Intermediate Hamiltonians for an ion with a frozen exponential core

In the continuum in three dimensions, H = −½∇² + V(r) in atomic units, with V(r) = −3/r − 2(1/r + 6)e^(−12r). Bound the lowest level E with ℓ = 3, by splitting off a solvable Coulomb Hamiltonian H₀ and projecting the rest on N functions. Errors, in brackets, are relative to the binding energy.

Bounds are rounded outwards (lower ones down, upper ones up), and the Sturmians' κ and Z in the safe direction. Errors come from the printed numbers; those marked "under" are worst cases, rounded up.

Write H = H₀ + W with W > 0. By Cauchy–Schwarz, W ≥ Σ|i⟩(B⁻¹)ᵢⱼ⟨j| for any N functions, where Bᵢⱼ = ⟨i|1/W|j⟩. Bazley takes H₀'s lowest eigenstates, so the levels are bounded below by those of an N×N matrix, but capped at the first level of H₀ that is left out. Ritz's upper bound uses ⟨i|W|j⟩ in place of B⁻¹. Integrals and eigenvalues are enclosed in interval arithmetic, and errors are measured from the middle of a validated node count's interval. The tables give that matrix's lowest eigenvalue, the cap, and the resulting bounds.

For ℓ = 3, −0.281250040 < E < −0.281250039, and the next level is between −0.1800001 and −0.1800000. The base potential −5/r leaves W = 2/r + (−2/r − 12)e^(−12r). H₀'s levels begin −25/32, −0.5 and −25/72, and its first two reduced radial functions are r⁴e^(−5r/4) and (1 − r/4)r⁴e^(−r). In the first, ⟨1/W⟩ ≈ 1.8000002, whose inverse 0.555555 replaces ⟨W⟩ ≈ 0.624998. For N = 2, with normalized functions, B ≈ [[1.8000002, −0.53161799], [−0.53161799, 3.1500002]] and B⁻¹ ≈ [[0.584699, 0.0986783], [0.0986783, 0.334114]].
N | matrix's lowest | cap | lower | Ritz | lower, next level
1 | −0.2257 | −0.5 | −0.500 (78%) | −0.156 (45%) | −0.500 (178%)
2 | −0.281081 | −25/72 | −0.348 (24%) | −0.28026 (0.35%) | −0.348 (93%)
3 | −0.281373 | −25/98 | −0.28138 (0.046%) | −0.28107 (0.064%) | −0.256 (42%)
4 | −0.281373 | −25/128 | −0.28138 (0.046%) | −0.28108 (0.060%) | −0.196 (8.9%)
6 | −0.281372 | −1/8 | −0.28138 (0.046%) | −0.28110 (0.053%) | −0.180099 (0.055%)
The cap sets the lower bound on E at N = 1 and 2.

The deeper base −7.4/r, tuned for N = 6, has the levels −1.71125, −1.0952 and −1369/1800. In its lowest state, ⟨1/W⟩ ≈ 0.552826, whose inverse 1.80889 replaces ⟨W⟩ ≈ 2.03496. For N = 2, with normalized functions, B ≈ [[0.552826, −0.163273], [−0.163273, 0.967445]] and B⁻¹ ≈ [[1.90378, 0.321296], [0.321296, 1.08787]].
N | matrix's lowest | cap | lower | Ritz | lower, next level
1 | 0.0976 | −1.0952 | −1.096 (290%) | 0.324 (215%) | −1.096 (509%)
2 | −0.2439 | −1369/1800 | −0.761 (171%) | −0.224 (20%) | −0.761 (323%)
3 | −0.27960 | −1369/2450 | −0.559 (99%) | −0.2782 (1.1%) | −0.559 (211%)
4 | −0.28124674 | −0.4278125 | −0.428 (52%) | −0.281227 (0.0082%) | −0.428 (138%)
6 | −0.28125378 | −0.2738 | −0.2812538 (0.0013%) | −0.2812447 (0.0019%) | −0.274 (52%)
The cap sets the lower bound on E at N = 1, 2, 3 and 4.

Bound Coulomb states are not complete, but the Sturmians Sₙ, which are r⁴ e^(−κr) times Laguerre polynomials orthonormal in the weight 1/r, are. With a base −Z/r, they make H₀ + ½κ² diagonal, with entries κ(n + 4) − Z for n = 0, 1, …. Projecting W on Sₙ/r then proves E ≥ −½κ² if that diagonal plus B⁻¹ is positive, and no omitted entry is negative. Any Z ≥ 5 keeps W positive, and Z is taken about as large as the omitted entries allow. The Ritz column uses its own κ, at which −½κ² is its result, with a safety margin of 0.00002%. For N = 1, κ = 1 and Z = 5 give the entries −1 and 0, and B⁻¹ ≈ 2.00000 lifts the first to 1.0. For N = 2, κ = 0.834 and Z = 5 give the entries −1.664, −0.83 and 0.004. Then B ≈ [[0.500000, 2.75789×10⁻⁷], [2.75789×10⁻⁷, 0.500001]], and the sum [[0.336000, −1.10315×10⁻⁶], [−1.10315×10⁻⁶, 1.17000]] has determinant 0.39.
N | κ | Z | lower | Sturmian Ritz | time
1 | 1 | 5 | −0.500 (78%) | −0.281249982 (0.000020%) | 70 ms
2 | 0.834 | 5 | −0.348 (24%) | −0.281249982 (0.000020%) | 0.2 s
3 | 0.7500000536 | 5.25 | −0.2812500403 (under 5×10⁻⁷%) | −0.281249982 (0.000020%) | 0.3 s
From below, three Sturmians beat the best result with six bound states.